Building the Kantorovich potential of five electrons on 11 sites of a face-centred cubic lattice

A finite lattice model has five electrons, at most one per site. With coordinates in units of 1/√2, the sites are A (2,1,0), B (2,0,1), C (1,1,1), D (0,2,1), E (1,3,1), F (1,0,2), G (1,2,2), H (2,3,2), J (1,4,2), K (1,3,3), L (2,3,4). The softened Coulomb pair energy 500/√(r² + 4) is rounded to w = 224, 204, 189, 177, 167, 151, 144, 139, 134 at squared distances r² = 1, 2, 3, 4, 5, 7, 8, 9, 10. The mean occupations are ρ = A 0.3, B 0.25, C 0.3, D 0.3, E 0.55, F 0.25, G 0.55, H 0.95, J 0.6, K 0.55, L 0.4. A plan is a mixture of configurations (lists of occupied sites) with these means, and V is the least mean repulsion of any plan. No quantum state with these occupations has less.

The pair energies are
    B   C   D   E   F   G   H   J   K   L
A 224 224 189 189 189 189 177 151 151 134
B     224 177 167 224 189 167 139 151 139
C         224 204 224 224 189 167 177 151
D             224 189 224 189 189 189 151
E                 167 224 224 224 204 167
F                     204 167 144 167 151
G                         224 204 224 189
H                             224 224 204
J                                 224 189
K                                     224

Given any potential u on the sites, call a configuration's repulsion minus its sum of u its net energy. If c is the lowest of the 462 net energies, averaging gives V ≥ c + Σ u_i ρ_i. Start from the Hartree potential Σ_{j≠i} w_ij ρ_j, rounded: u = A 830, B 820, C 919, D 919, E 918, F 838, G 947, H 836, J 870, K 907, L 830. The lowest is ADFJL, with c = 1676 − 830 − 919 − 838 − 870 − 830 = −2611, so V ≥ −2611 + 4387.7 = 1776.7.

If every lowest configuration has at most k electrons in a set S, but ρ(S) > k, raising u on S by δ gains δ(ρ(S) − k), until a fuller configuration ties. Each step scans many sets for an S with a large gain. It lists the configurations that are lowest, then one that ties with them soonest and its present net energy.
1. S = H has ρ = 0.95 but gets none from ADFJL. BDEHL has 1 there, at 1809 − 820 − 919 − 918 − 836 − 830 = −2514, so δ = 97. Now u = (830, 820, 919, 919, 918, 838, 947, 933, 870, 907, 830), c = −2611, V ≥ 1868.85.
2. S = EGHJK has ρ = 3.2 but gets at most 2 from ADFJL, BDEHL. BDEHK has 3 there, at 1916 − 820 − 919 − 918 − 933 − 907 = −2581, so δ = 30. Now u = (830, 820, 919, 919, 948, 838, 977, 963, 900, 937, 830), c = −2671, V ≥ 1904.85.
3. S = ACEGHJ has ρ = 3.25 but gets 2 from BDEHK, BDEHL. CEFHK has 3 there, at 1947 − 919 − 948 − 838 − 963 − 937 = −2658, so δ = 13. Now u = (843, 820, 932, 919, 961, 838, 990, 976, 913, 937, 830), c = −2697, V ≥ 1921.1.
4. S = EGHJKL has ρ = 3.6 but gets 3 from BDEHK, BDEHL, CEFHK. CEGHL has 4 there, at 2000 − 932 − 961 − 990 − 976 − 830 = −2689, so δ = 8. Now u = (843, 820, 932, 919, 969, 838, 998, 984, 921, 945, 838), c = −2721, V ≥ 1925.9.
5. S = DFGJKL has ρ = 2.65 but gets 2 from BDEHK, BDEHL, CEFHK, CEGHL. CDHJL has 3 there, at 1877 − 932 − 919 − 984 − 921 − 838 = −2717, so δ = 4. Now u = (843, 820, 932, 923, 969, 842, 1002, 984, 925, 949, 842), c = −2729, V ≥ 1928.5.
6. S = FGHJKL has ρ = 3.3 but gets at most 3 from BDEHK, BDEHL, CDHJL, CEFHK, CEGHL. AFHJK has 4 there, at 1818 − 843 − 842 − 984 − 925 − 949 = −2725, so δ = 4. Now u = (843, 820, 932, 923, 969, 846, 1006, 988, 929, 953, 846), c = −2741, V ≥ 1929.7.
7. S = EHJKL has ρ = 3.05 but gets 3 from AFHJK, CDHJL, CEFHK, CEGHL, CFHJK. CEHJL has 4 there, at 1943 − 932 − 969 − 988 − 929 − 846 = −2721, so δ = 20. Now u = (843, 820, 932, 923, 989, 846, 1006, 1008, 949, 973, 866), c = −2801, V ≥ 1930.7.
8. S = ADEGHJ has ρ = 3.25 but gets at most 3 from AFHJK, CDHJL, CEFHK, CEGHL, CEHJL, CFHJK. AEGJL has 4 there, at 1860 − 843 − 989 − 1006 − 949 − 866 = −2793, so δ = 8. Now u = (851, 820, 932, 931, 997, 846, 1014, 1016, 957, 973, 866), c = −2825, V ≥ 1932.7.
9. S = DEGHJK has ρ = 3.5 but gets 3 from AEGJL, AFHJK, CDHJL, CEGHL, CEHJL. BDHJK has 4 there, at 1873 − 820 − 931 − 1016 − 957 − 973 = −2824, so δ = 1. Now u = (851, 820, 932, 932, 998, 846, 1015, 1017, 958, 974, 866), c = −2828, V ≥ 1933.2.
10. S = ACDEGHJK has ρ = 4.1 but gets 4 from AEGJL, AFHJK, BDHJK, CDHJL, CEGHL, CEHJL, EFGHJ. ADHJK has 5 there, at 1907 − 851 − 932 − 1017 − 958 − 974 = −2825, so δ = 3. Now u = (854, 820, 935, 935, 1001, 846, 1018, 1020, 961, 977, 866), c = −2840, V ≥ 1933.5.
11. S = DFGKL has ρ = 2.05 but gets at most 2 from ADHJK, AEGHK, AEGJL, AFHJK, BDHJK, CDHJL, CEGHL, CEHJL, EFGHJ. DEFHK has 3 there, at 1944 − 935 − 1001 − 846 − 1020 − 977 = −2835, so δ = 5. Now u = (854, 820, 935, 940, 1001, 851, 1023, 1020, 961, 982, 871), c = −2850, V ≥ 1933.75.
12. S = EHJKL has ρ = 3.05 but gets 3 from ADHJK, AEGHK, AEGJL, AFHJK, BDHJK, CDHJL, CEGHL, DEFHK, DEFHL, EFGHJ. EFHJK has 4 there, at 1969 − 1001 − 851 − 1020 − 961 − 982 = −2846, so δ = 4. Now u = (854, 820, 935, 940, 1005, 851, 1023, 1024, 965, 986, 875), c = −2862, V ≥ 1933.95.
13. S = GHJKL has ρ = 3.05 but gets at most 3 from ADHJK, AEGHK, AEGJL, AFHJK, BDHJK, CDHJL, CEGHL, DEFHK, DEFHL, EFGHJ, EFHJK. AGHJK has 4 there, at 1992 − 854 − 1023 − 1024 − 965 − 986 = −2860, so δ = 2. Now u = (854, 820, 935, 940, 1005, 851, 1025, 1026, 967, 988, 877), c = −2868, V ≥ 1934.05.
14. S = DFGKL has ρ = 2.05 but gets 2 from ADHJK, AEGHK, AEGJL, AFHJK, AGHJK, BDHJK, CDHJL, CEGHL, EFGHJ, EFHJK. DEFHK has 3 there, at 1944 − 940 − 1005 − 851 − 1026 − 988 = −2866, so δ = 2. Now u = (854, 820, 935, 942, 1005, 853, 1027, 1026, 967, 990, 879), c = −2872, V ≥ 1934.15.

The lowest configurations can now be mixed into ρ, and such a plan attains the bound:
probability | configuration | repulsion | sum of u
0.3 | CEGHL | 204 + 224 + 189 + 151 + 224 + 224 + 167 + 224 + 189 + 204 = 2000 | 4872
0.25 | BDHJK | 177 + 167 + 139 + 151 + 189 + 189 + 189 + 224 + 224 + 224 = 1873 | 4745
0.1 | AFHJK | 189 + 177 + 151 + 151 + 167 + 144 + 167 + 224 + 224 + 224 = 1818 | 4690
0.1 | AGHJK | 189 + 177 + 151 + 151 + 224 + 204 + 224 + 224 + 224 + 224 = 1992 | 4864
0.05 | AEGHK | 189 + 189 + 177 + 151 + 224 + 224 + 204 + 224 + 224 + 224 = 2030 | 4902
0.05 | AEGJL | 189 + 189 + 151 + 134 + 224 + 224 + 167 + 204 + 189 + 189 = 1860 | 4732
0.05 | DEFHL | 224 + 189 + 189 + 151 + 167 + 224 + 167 + 167 + 151 + 204 = 1833 | 4705
0.05 | EFGHJ | 167 + 224 + 224 + 224 + 204 + 167 + 144 + 224 + 204 + 224 = 2006 | 4878
0.05 | EFHJK | 167 + 224 + 224 + 204 + 167 + 144 + 167 + 224 + 224 + 224 = 1969 | 4841
Hence V = 0.3·2000 + 0.25·1873 + 0.1·1818 + 0.1·1992 + 0.05·2030 + 0.05·1860 + 0.05·1833 + 0.05·2006 + 0.05·1969 = 1934.15, which is 259.31 below the mean field, Σ_{i<j} w_ij ρ_i ρ_j ≈ 2193.46. Relative to that 259.31, the gap was 61% initially, 5.0% after step 3, 1.3% after step 7, 0.15% after step 11 and 0.039% after step 13.

Since c doesn't depend on ρ, the same u is a tangent bound for every other density:
charge moved | tangent bound | exact | an optimal plan
0.1 from F to C | 1934.15 + 0.1·82 = 1942.35 | 1942.6 | 0.25 BDHJK + 0.25 CEGHL + 0.15 AEGHK + 0.1 AFHJK + 0.05 AGHJK + 0.05 CDHJL + 0.05 CEGJL + 0.05 CEHJL + 0.05 EFGHJ
0.1 from L to F | 1934.15 − 0.1·26 = 1931.55 | 1932.45 | 0.25 CEGHL + 0.2 AFHJK + 0.2 BDHJK + 0.1 AEGHK + 0.1 EFGHJ + 0.05 BDGHJ + 0.05 CEGJL + 0.05 DEFHK
0.3 from C to K | 1934.15 + 0.3·55 = 1950.65 | 1958.3 | 0.25 AGHJK + 0.15 BEGHK + 0.1 BDHJK + 0.1 DEHKL + 0.1 DGHJL + 0.1 EFHJK + 0.1 EFHKL + 0.05 AEGKL + 0.05 EFHJL
0.4 from E to F | 1934.15 − 0.4·152 = 1873.35 | 1884.5 | 0.25 CFHJK + 0.2 AFHJK + 0.15 EFGHL + 0.1 BDGHK + 0.1 BDGHL + 0.05 ADGHL + 0.05 AFGHJ + 0.05 BDGJL + 0.05 CGHJL